When does the finite-range well r⁴(1 − r) first bind in the d wave? Pointwise and averaged bounds

Take H = −∇² − g v(r) (ħ = 1, mass ½) in the continuum in three dimensions, with v(r) = r⁴(1 − r) for r < 1 and v = 0 beyond. Bound states with ℓ = 2 appear at g = g₁, g₂, …. Write the radial function at zero energy as r²f, and bound g₁ by iterating from f₀ = 1. Compare the start 1 − 5r²/7, and the case of ℓ = 3.

Bounds are rounded outwards (lower ones down, upper ones up), and Temple's parameter ρ is rounded down. Errors and gaps come from the printed numbers.

Let h = Gf be the bounded solution of −h″ − 6h′/r = v f on r ≤ 1 with h′(1) = −5h(1), which joins on to the radial function 1/r³ outside. G has a positive kernel and eigenvalues 1/gⱼ, so g₁ lies between the extremes of f/Gf for any positive f (Collatz–Wielandt). Put fₙ₊₁ = Gfₙ.

v f₀ = r⁴ − r⁵
f₁ = 1/210 − r⁶/66 + r⁷/84
f₀/f₁ has its minimum 1/(1/210) = 210 at r = 0, and has its maximum 1/(1/660) = 660 at r = 1. Indeed f₀ − 210f₁ = 5r⁶(14 − 11r)/22 ≥ 0.
v f₁ = r⁴/210 − r⁵/210 − r¹⁰/66 + 25r¹¹/924 − r¹²/84
f₂ = 103/6306300 − r⁶/13860 + r⁷/17640 + r¹²/13464 − 25r¹³/216216 + r¹⁴/22344
f₁/f₂ has its minimum (1/210)/(103/6306300) = 30030/103 ≈ 291.55 at r = 0, and has its maximum (1/660)/(41/9593100) = 14535/41 ≈ 354.51 at r = 1. Then f₃ and f₄ are found in the same way, but not written out.

G is symmetric, so aᵢ₊ⱼ = ∫₀¹ r⁶ v fᵢ fⱼ dr depends only on i + j, and each aₖ/aₖ₊₁ is a Rayleigh quotient above g₁.
a₀ = 1/11 − 1/12 = 1/132 ≈ 0.007575758
a₁ = 1/2310 − 1/2520 − 1/1122 + 25/16632 − 1/1596 = 41/1918620 ≈ 0.00002136953, a₀/a₁ = 14535/41 ≈ 354.5122
a₂ ≈ 6.4403544×10⁻⁸, a₁/a₂ = 16181880/48769 ≈ 331.8067
a₃ ≈ 1.9646580×10⁻¹⁰, a₂/a₃ ≈ 327.8105
a₄ ≈ 6.0085378×10⁻¹³, a₃/a₄ ≈ 326.9777

Temple's inequality needs a number ρ ≤ g₂. Here Tr G = ∫₀¹ r v dr/5 = 1/210 ≈ 0.0047619, so g₁ ≤ a₁/a₂ ≤ 331.9 gives g₂ ≥ 1/(1/210 − 1/331.9) ≥ 571. With ρ = 571, g₁ ≥ (ρaₖ₊₁ − aₖ)/(ρaₖ₊₂ − aₖ₊₁) if the numerator is positive, and k = 0 gives about 0.00462624/0.0000154049. The row for fₙ gives the extremes of fₙ₋₁/fₙ, and then Temple's lower and Rayleigh's upper bound from the unrounded moments up to a₂ₙ, each pair with its relative gap.

iterate | least ratio | greatest | gap/g₁ | Temple | Rayleigh | gap/g₁
f₁ | 210 | 660 | 138% | 300 | 331.9 | 9.8%
f₂ | 291 | 355 | 20% | 325.86 | 326.98 | 0.34%
f₃ | 317.3 | 331.9 | 4.5% | 326.698 | 326.754 | 0.017%
f₄ | 324.4 | 327.9 | 1.1% | 326.7388 | 326.74172 | 0.00089%

A validated node count gives 326.741084 < g₁ < 326.741085, and g₂ ≈ 1434. Measured from the middle of that interval, the last step divided the least ratio's error by 4.0 and Rayleigh's by 20. Knowing g₂ ≥ 1433 would raise Temple's bound at f₂ to 326.7315, and cut its error from 0.27% to 0.0029%.

Starting instead from f₀ = 1 − 5r²/7:
v f₀ = r⁴ − r⁵ − 5r⁶/7 + 5r⁷/7
f₁ = 1/360 − r⁶/66 + r⁷/84 + 5r⁸/728 − 5r⁹/882
f₀/f₁ has an interior minimum just above 300 at r ≈ 0.64, and has its maximum (2/7)/(307/420420) = 120120/307 ≈ 391.27 at r = 1.
v f₁ = r⁴/360 − r⁵/360 − r¹⁰/66 + 25r¹¹/924 − 11r¹²/2184 − 575r¹³/45864 + 5r¹⁴/882
f₂ = 439/50450400 − r⁶/23760 + r⁷/30240 + r¹²/13464 − 25r¹³/216216 + 11r¹⁴/580944 + 23r¹⁵/550368 − 5r¹⁶/296352
f₁/f₂ has an interior minimum just above 318.9 at r ≈ 0.47, and has its maximum (307/420420)/(373511/171102531600) = 124942860/373511 ≈ 334.51 at r = 1.
a₀ = 1/11 − 1/12 − 10/91 + 5/49 + 5/147 − 25/784 = 89/48048 ≈ 0.001852314
a₁ ≈ 5.6309461×10⁻⁶, a₀/a₁ ≈ 328.9526
a₂ ≈ 1.7211975×10⁻⁸, a₁/a₂ ≈ 327.1528
So a₁/a₂ gives g₁ ≤ 327.16, an error of 0.13% instead of 1.6%, and f₁/f₂ lies between 318.9 and 334.6, a gap of 4.8% instead of 20%.

For ℓ = 3, the radial function is r³f, −h″ − 8h′/r = v f with h′(1) = −7h(1), and aᵢ₊ⱼ = ∫₀¹ r⁸ v fᵢ fⱼ dr. From f₀ = 1:
v f₀ = r⁴ − r⁵
f₁ = 1/294 − r⁶/78 + r⁷/98
f₀/f₁ has its minimum 1/(1/294) = 294 at r = 0, and has its maximum 1/(1/1274) = 1274 at r = 1. Indeed f₀ − 294f₁ = r⁶(49 − 39r)/13 ≥ 0.
v f₁ = r⁴/294 − r⁵/294 − r¹⁰/78 + 44r¹¹/1911 − r¹²/98
f₂ = 229/29215368 − r⁶/22932 + r⁷/28812 + r¹²/17784 − 11r¹³/124215 + r¹⁴/28812
f₁/f₂ has its minimum (1/294)/(229/29215368) = 99372/229 ≈ 433.94 at r = 0, and has its maximum (1/1274)/(47/35582820) = 27930/47 ≈ 594.26 at r = 1.
a₀ = 1/13 − 1/14 = 1/182 ≈ 0.005494505
a₁ = 1/3822 − 1/4116 − 1/1482 + 11/9555 − 1/2058 = 47/5083260 ≈ 9.246035×10⁻⁶, a₀/a₁ = 27930/47 ≈ 594.2553
a₂ ≈ 1.7219159×10⁻⁸, a₁/a₂ = 210171780/391409 ≈ 536.9621
a₃ ≈ 3.2809886×10⁻¹¹, a₂/a₃ ≈ 524.8162
a₄ ≈ 6.2891597×10⁻¹⁴, a₃/a₄ ≈ 521.6895
Tr G² = 5/1217307 ≈ 4.1074×10⁻⁶ and g₁ ≤ a₁/a₂ ≤ 537 allow ρ = 1250. Temple's quotient at f₂ is about (2.37932×10⁻⁸)/(4.58046×10⁻¹¹), so the moments give 519.4 ≤ g₁ ≤ 521.7, while f₁/f₂ lies between 433 and 595. These gaps are 0.44% and 31% of the node count's g₁ ≈ 520.5.